Ground-state bootstrap of a pair of quartic oscillators

On the whole of ℝ², with ħ = 1, H = 0.5p_x² + 0.25p_y² + V and
  V = (x² + y²) + 0.5(x⁴ + y⁴) + (x − y)² + 0.1(x + y).
Bound the ground energy E₀ on both sides.

Bounds, including derived ones, are rounded outwards (lower ones down, upper ones up). Widths, growth factors and percentages come from the printed numbers, and keep two significant digits.

Expanded, V = 0.5x⁴ + 0.5y⁴ + 2x² − 2xy + 2y² + 0.1x + 0.1y. The partial derivatives of V are
  V_x = 2x³ + 4x − 2y + 0.1
  V_y = 2y³ − 2x + 4y + 0.1
Stationarity, ⟨[H, O]⟩ = 0, gives
  O = xp_x: ⟨p_x²⟩ = 2⟨x⁴⟩ + 4⟨x²⟩ − 2⟨xy⟩ + 0.1⟨x⟩
  O = yp_y: ⟨p_y²⟩ = 4⟨y⁴⟩ − 4⟨xy⟩ + 8⟨y²⟩ + 0.2⟨y⟩
  O = p_x: 2⟨x³⟩ + 4⟨x⟩ − 2⟨y⟩ + 0.1 = 0
  O = p_y: 2⟨y³⟩ − 2⟨x⟩ + 4⟨y⟩ + 0.1 = 0
So E₀ = ⟨ε⟩, with ε = 1.5x⁴ + 1.5y⁴ + 4x² − 4xy + 4y² + 0.15x + 0.15y.

Every state has ⟨O†O⟩ ≥ 0, and the ground state also has ⟨O†[H, O]⟩ ≥ 0, as O cannot lower its energy. For O = ∂_x + W, with a polynomial W, these are ⟨P⟩ ≥ 0 and ⟨N⟩ ≥ 0, where
  P = xV_x + W² − W_x, N = ½V_xx − 2WV_x + 0.5W_x² + 0.25W_y², and likewise in the other variables, with their own ⟨p²⟩ from above as the first term of P.

From below:
  O = ∂_x + 0.05 + 2.1x − 0.57y − 0.03x² − 0.01y²: P₁ = 2.0009x⁴ + 0.0006x²y² + 0.0001y⁴ − 0.126x³ + 0.0342x²y − 0.042xy² + 0.0114y³ + 8.407x² − 4.394xy + 0.3239y² + 0.37x − 0.057y − 2.0975
  O = ∂_y + 0.08 − 0.57x + 2.8y − 0.01x² − 0.05y²: P₂ = 0.0001x⁴ + 0.001x²y² + 4.0025y⁴ + 0.0114x³ − 0.056x²y + 0.057xy² − 0.28y³ + 0.3233x² − 7.192xy + 15.832y² − 0.0912x + 0.748y − 2.7936
  ε − 0.5P₁ − 0.25P₂ = 0.499525x⁴ − 0.00055x²y² + 0.499325y⁴ + 0.06015x³ − 0.0031x²y + 0.00675xy² + 0.0643y³ − 0.284325x² − 0.005xy − 0.11995y² − 0.0122x − 0.0085y + 1.74715
This equals 1.69 + vᵀGv, where the positive pivots of G's Gaussian elimination show that it is a sum of squares:
  v = (y², x², y, x, 1), G = [0.499325, −0.000275, 0.03215, 0.003375, −0.064; −0.000275, 0.499525, −0.00155, 0.030075, −0.15; 0.03215, −0.00155, 0.00805, −0.0025, −0.00425; 0.003375, 0.030075, −0.0025, 0.015675, −0.0061; −0.064, −0.15, −0.00425, −0.0061, 0.05715], pivots ≈ 0.50, 0.50, 0.0060, 0.013, 0.0031
Hence E₀ ≥ 1.69.

Give weight 1 to x and y and weight 2 to each momentum. Both conditions, for all O up to a total weight, and stationarity, for products of two such O, form a semidefinite program in the moments. Its least and greatest ⟨H⟩ bound E₀, and its duals are checked exactly. The width between the bounds is relative to the zero-point energy, E₀ − min V ≈ 1.79.

constraints | free moments | lower | upper | width | seconds
⟨V⟩ with position moments only | 14 | −0.0050 | none | — | 0.009
weight 2, without ⟨O†[H, O]⟩ ≥ 0 | 11 | 1.700 | none | — | 0.01
weight 2 (8 operators) | 17 | 1.700 | 1.91 | 0.12 | 0.02
weight 3 (16 operators) | 35 | 1.78694 | 1.7904 | 0.0019 | 0.07
weight 4 (30 operators) | 52 | 1.78710267 | 1.7871121 | 5.3×10⁻⁶ | 0.3
weight 5 (50 operators) | 85 | 1.78710295 | 1.78710296 | 5.6×10⁻⁹ | 2

Trial states give E₀ ≤ 1.825 (Hartree product) and E₀ ≤ 1.78710296 (44 oscillator states a variable). The bootstrap's upper bound passes the first at weight 3.

With constraints left out at weight 3, each bound's distance from the opposite end of the best interval, [1.78710295, 1.78710296], grows by the factor in brackets:

restriction | lower | upper
momenta appear in no product | 1.78619 (×5.6) | 1.865 (×24)
⟨O†O⟩ only without momenta | 1.12 (×4100) | 1.873 (×26)
⟨O†[H, O]⟩ ≥ 0 only to weight 2, stationarity kept | 1.700 (×530) | 1.91 (×37)
no O of weight 3 acts on x | 1.731 (×340) | 1.856 (×21)
no O of weight 3 acts on y | 1.756 (×190) | 1.829 (×13)

The same constraints bound other means. The further columns are uncertified.

mean of | certified at weight 3 | a loose optimum at weight 2, without ⟨O†[H, O]⟩ ≥ 0 | Hartree product state
x | [−0.0321, −0.0304] | −0.029 | −0.032
y | [−0.0333, −0.0320] | −0.031 | −0.033
x² | [0.2283, 0.2301] | 0.25 | 0.22
y² | [0.16990, 0.17089] | 0.19 | 0.16
xy | [0.03950, 0.04044] | 0.052 | 0.0011
x⁴ | [0.1517, 0.1565] | 0.066 | 0.14
p_x² | [1.1400, 1.1441] | 1.04 | 1.15

The covariance of x and y is in [0.0384, 0.0395], so they are correlated. The variance of x is at least 0.227, so the dipole sum rule makes its polarizability at least 4 × 0.227² ≥ 0.206. A Gaussian with variances 0.22 and 0.16, centred at (−0.03, −0.03), gives E₀ ≤ 1.8267, above the best upper bound by 2.2% of the zero-point energy.